Density-matrix bounds for singlet cyanocarbene (HCCN) as the C1–C2 bond stretches, (6e, 6o)

The model geometry, chosen for the singlet, is planar Cs, with these bond lengths in Å: C1–C2 1.38; C2–N 1.18; C1–H 1.06. Angles: C1–C2–N 180°, H–C1–C2 117°. From there C1–C2 is set to r = 1.38, 1.7, 2, 2.3, 2.8 and 3.4 Å, the pieces moving rigidly. At each point H is the Coulomb Hamiltonian of 6 electrons in the 6 natural orbitals of a ¹A′ CASSCF/cc-pVDZ solution, with 7 inner orbitals (7 a′) kept full. This finite model is defined by its integrals in double precision, and its lower bounds say nothing about the continuum.

Orbitals at 1.38 Å (Cs labels; main atomic weights):
1 (a′): σ(C1–C2); C2 2p 31%, C1 2p 30%, C2 2s 22%
2 (a′): on C1; C1 2p 55%, C1 2s 38%
3 (a″): π(C2–N); C2 2p 52%, N 2p 40%
4 (a″): mixed π; C1 2p 46%, N 2p 42%
5 (a″): π*(C1–C2, C2–N); C1 2p 43%, C2 2p 36%
6 (a′): σ*(C1–C2); C1 2p 34%, C2 2s 31%, C2 2p 15%

E(r) is H's lowest singlet eigenvalue, in millihartree (mEh) from −130.625 hartree. The correlation energy will mean its depth below the restricted Hartree–Fock solution of H that is reached from Φ, the closed-shell determinant of these orbitals with most weight in that state. How do the lower bounds hold up along this path, and do MP2 or coupled cluster fall below them?

Energy bounds are rounded outwards (lower ones down, upper ones up), and MP2, CCSD and CCSD(T) energies towards E. The bounds' gaps, and the percentages that follow, come from the printed numbers.

⟨H⟩ is linear in the one- and two-electron density matrices (the moments), so its minimum under conditions that every state obeys is a lower bound, here certified in interval arithmetic. The minimizing moments are called the optimum. With annihilators a, occupations n = a†a and their total N, ⟨B†B⟩ ≥ 0 for any linear combination B of monomials aa (D), a†a† (Q) or a†a (G). For aaa (T1) or a†aa (T2), the three-electron terms cancel in ⟨B†B + BB†⟩ ≥ 0. The moments are spin-invariant, and obey the sum rules ⟨X(N − 6)⟩ = ⟨XS_z⟩ = 0 for X = 1 or a†a.

Full CI gives the trial state Ψ (¹A′), which is numerically exact, so the gaps below are the lower bounds' own slack.
r | natural occupations | weight of Φ | correlation energy | E ≤
1.38 Å | 1.99 1.94 1.91 0.11 0.04 0.01 | 0.92 | 68.2 | −68.764
1.7 Å | 1.97 1.92 1.91 0.10 0.06 0.04 | 0.90 | 79.9 | −39.728
2 Å | 1.94 1.92 1.89 0.09 0.08 0.07 | 0.88 | 91.9 | 7.232
2.3 Å | 1.93 1.92 1.84 0.15 0.08 0.07 | 0.85 | 106 | 45.790
2.8 Å | 1.93 1.92 1.60 0.40 0.08 0.07 | 0.74 | 141 | 85.762
3.4 Å | 1.93 1.91 1.27 0.73 0.09 0.07 | 0.58 | 193 | 102.070

Lower bounds, with each gap as a share of the correlation energy:
r | DQ | DQG | DQG+T1 | DQG+T1+T2
1.38 Å | −387 (467%) | −79.12 (15%) | −71.07 (3.4%) | −68.954 (0.28%)
1.7 Å | −676 (796%) | −50.06 (13%) | −41.608 (2.4%) | −39.962 (0.29%)
2 Å | −905 (993%) | −3.13 (11%) | 5.625 (1.7%) | 6.975 (0.28%)
2.3 Å | −1045 (1029%) | 35.17 (10%) | 44.282 (1.4%) | 45.548 (0.23%)
2.8 Å | −1212 (920%) | 74.71 (7.8%) | 84.430 (0.94%) | 85.595 (0.12%)
3.4 Å | −1357 (756%) | 92.80 (4.8%) | 101.440 (0.33%) | 102.011 (0.031%)
mean seconds | 0.05 | 0.09 | 0.2 | 0.7

Next is the DQG optimum, uncertified. An eigenvalue is the least value of a condition's mean square over B with coefficients of norm 1 (– if above −10⁻⁵).
r | DQG gap | largest difference from Ψ's occupations | T1 eigenvalue | T2 eigenvalue | gap closed by T1
1.38 Å | 10.356 | 0.015 | −0.010 | −0.014 | 78%
1.7 Å | 10.332 | 0.017 | −0.012 | −0.016 | 82%
2 Å | 10.362 | 0.021 | −0.014 | −0.020 | 84%
2.3 Å | 10.62 | 0.023 | −0.018 | −0.025 | 86%
2.8 Å | 11.052 | 0.027 | −0.026 | −0.035 | 88%
3.4 Å | 9.27 | 0.049 | −0.027 | −0.032 | 93%

At 1.38 Å, Ψ has the leading weights |222000⟩ 0.918, |220200⟩ 0.031, |202110⟩ 0.014 (digits are occupations of that point's natural orbitals, in order). The DQG optimum violates T2, for example on orbitals 1 [σ(C1–C2)], 5 [π*(C1–C2, C2–N)] and 6 [σ*(C1–C2)]. Take B₁ = a†₅↓a₆↑a₁↓ and B₂ = a†₅↑a₆↑a₁↑ (braces are anticommutators).
rounded mean of | Ψ | DQG
{B₁†, B₁} = n₁↓(1−n₅↓)n₆↑ + (1−n₁↓)n₅↓(1−n₆↑) = n₅↓ − n₁↓n₅↓ + n₁↓n₆↑ − n₅↓n₆↑ | 0.0023 | −0.0003
{B₂†, B₂} = n₁↑(1−n₅↑)n₆↑ + (1−n₁↑)n₅↑(1−n₆↑) | 0.0020 | −0.0008
{B₁†, B₂} = −[n₆↑ + (1−n₆↑)]a†₁↓a†₅↑a₅↓a₁↑ = −a†₁↓a†₅↑a₅↓a₁↑ | −0.0005 | −0.0022
The last column's −0.0008 for B₂ is already impossible, and the cross term makes it worse. For B = B₁ + B₂, ⟨B†B + BB†⟩ = −0.0003 − 0.0008 − 2×0.0022 = −0.0055, against 0.0033 in Ψ. Alone, this 2×2 block gives E ≥ −78.82, closing 2.9% of the gap.

That optimum also violates T1, for example on orbitals 1 [σ(C1–C2)], 2 [on C1] and 6 [σ*(C1–C2)]. For B = a₆↑a₂↑a₁↑, {B†, B} = n₁↑n₂↑n₆↑ + (1−n₁↑)(1−n₂↑)(1−n₆↑) = 1 − n₁↑ − n₂↑ − n₆↑ + n₁↑n₂↑ + n₁↑n₆↑ + n₂↑n₆↑ has the mean 0.001 in Ψ, but −0.002 in that optimum. Alone, this inequality gives E ≥ −78.87, closing 2.4% of the gap.

At 2.8 Å, where the DQG gap is largest in mEh, Ψ has the leading weights |222000⟩ 0.740, |220200⟩ 0.177, |202020⟩ 0.026. The DQG optimum violates T1, for example on orbitals 2 [π(C2–N)], 3 [σ(C1–C2)] and 5 [π*(C2–N)]. For B = a₅↓a₃↑a₂↑, {B†, B} = n₂↑n₃↑n₅↓ + (1−n₂↑)(1−n₃↑)(1−n₅↓) = 1 − n₂↑ − n₃↑ − n₅↓ + n₂↑n₃↑ + n₂↑n₅↓ + n₃↑n₅↓ has the mean 0.001 in Ψ, but −0.016 in that optimum. Alone, this inequality gives E ≥ 76.12, closing 13% of the gap.

That optimum also violates T2, for example on orbitals 2 [π(C2–N)], 4 [σ*(C1–C2)] and 5 [π*(C2–N)]. For B = a†₄↓a₅↑a₂↑, {B†, B} = n₂↑(1−n₄↓)n₅↑ + (1−n₂↑)n₄↓(1−n₅↑) = n₄↓ − n₂↑n₄↓ + n₂↑n₅↑ − n₄↓n₅↑ has the mean 0.001 in Ψ, but −0.014 in that optimum. Alone, this inequality gives E ≥ 75.77, closing 9.6% of the gap.

At 3.4 Å, Ψ has the leading weights |222000⟩ 0.584, |220200⟩ 0.333, |202020⟩ 0.022. The DQG optimum violates T1, for example on orbitals 1 [on C1], 4 [σ*(C1–C2)] and 6 [C1 2pπ]. For B = a₆↑a₄↑a₁↓, {B†, B} = n₁↓n₄↑n₆↑ + (1−n₁↓)(1−n₄↑)(1−n₆↑) = 1 − n₁↓ − n₄↑ − n₆↑ + n₁↓n₄↑ + n₁↓n₆↑ + n₄↑n₆↑ has the rounded mean 0.000 in Ψ, but −0.016 in that optimum. Alone, this inequality, the better of two tried, gives E ≥ 93.80, closing 11% of the gap.

MP2, CCSD (iterated from the CISD amplitudes) and CCSD(T) are floating-point values for the same H, on the restricted Hartree–Fock solution that Φ relaxes to. A value below a lower bound is marked with the first rung that shows it. Unmarked values lie above E.
r | HOMO–LUMO gap (hartree) | MP2 | CCSD | CCSD(T)
1.38 Å | 0.51 | −40.0 | −67.68 | −68.47
1.7 Å | 0.57 | −3.8 | −39.08 | −39.52
2 Å | 0.56 | 49.2 | 7.76 | 7.397
2.3 Å | 0.49 | 94.9 | 46.25 | 45.831
2.8 Å | 0.35 | 153.7 | 85.872 | 84.91 < DQG+T1+T2
3.4 Å | 0.23 | 191.8 | 101.38 < DQG+T1 | 98.0 < DQG+T1
CCSD(T) is below this H's exact energy at 2.8 Å and 3.4 Å, at 3.4 Å by at least 102.011 − 98.0 = 4.011 mEh (2.1% of the correlation energy). CCSD is below this H's exact energy at 3.4 Å, by at least 102.011 − 101.38 = 0.631 mEh (0.33% of the correlation energy).

One point's lower bound and another's upper bound enclose E(3.4 Å) − E(1.38 Å), which the trial energies put at 170.834.
conditions | at least | at most | width over that
DQG | 92.80 − (−68.764) = 161.564 | 102.070 − (−79.12) = 181.19 | 11%
DQG+T1 | 101.440 − (−68.764) = 170.204 | 102.070 − (−71.07) = 173.14 | 1.7%
DQG+T1+T2 | 102.011 − (−68.764) = 170.775 | 102.070 − (−68.954) = 171.024 | 0.15%
DQG proves that 1.38 Å is the lowest of these points in this orbital space, whereas DQ cannot rule out 1.7 Å, 2 Å, 2.3 Å, 2.8 Å or 3.4 Å.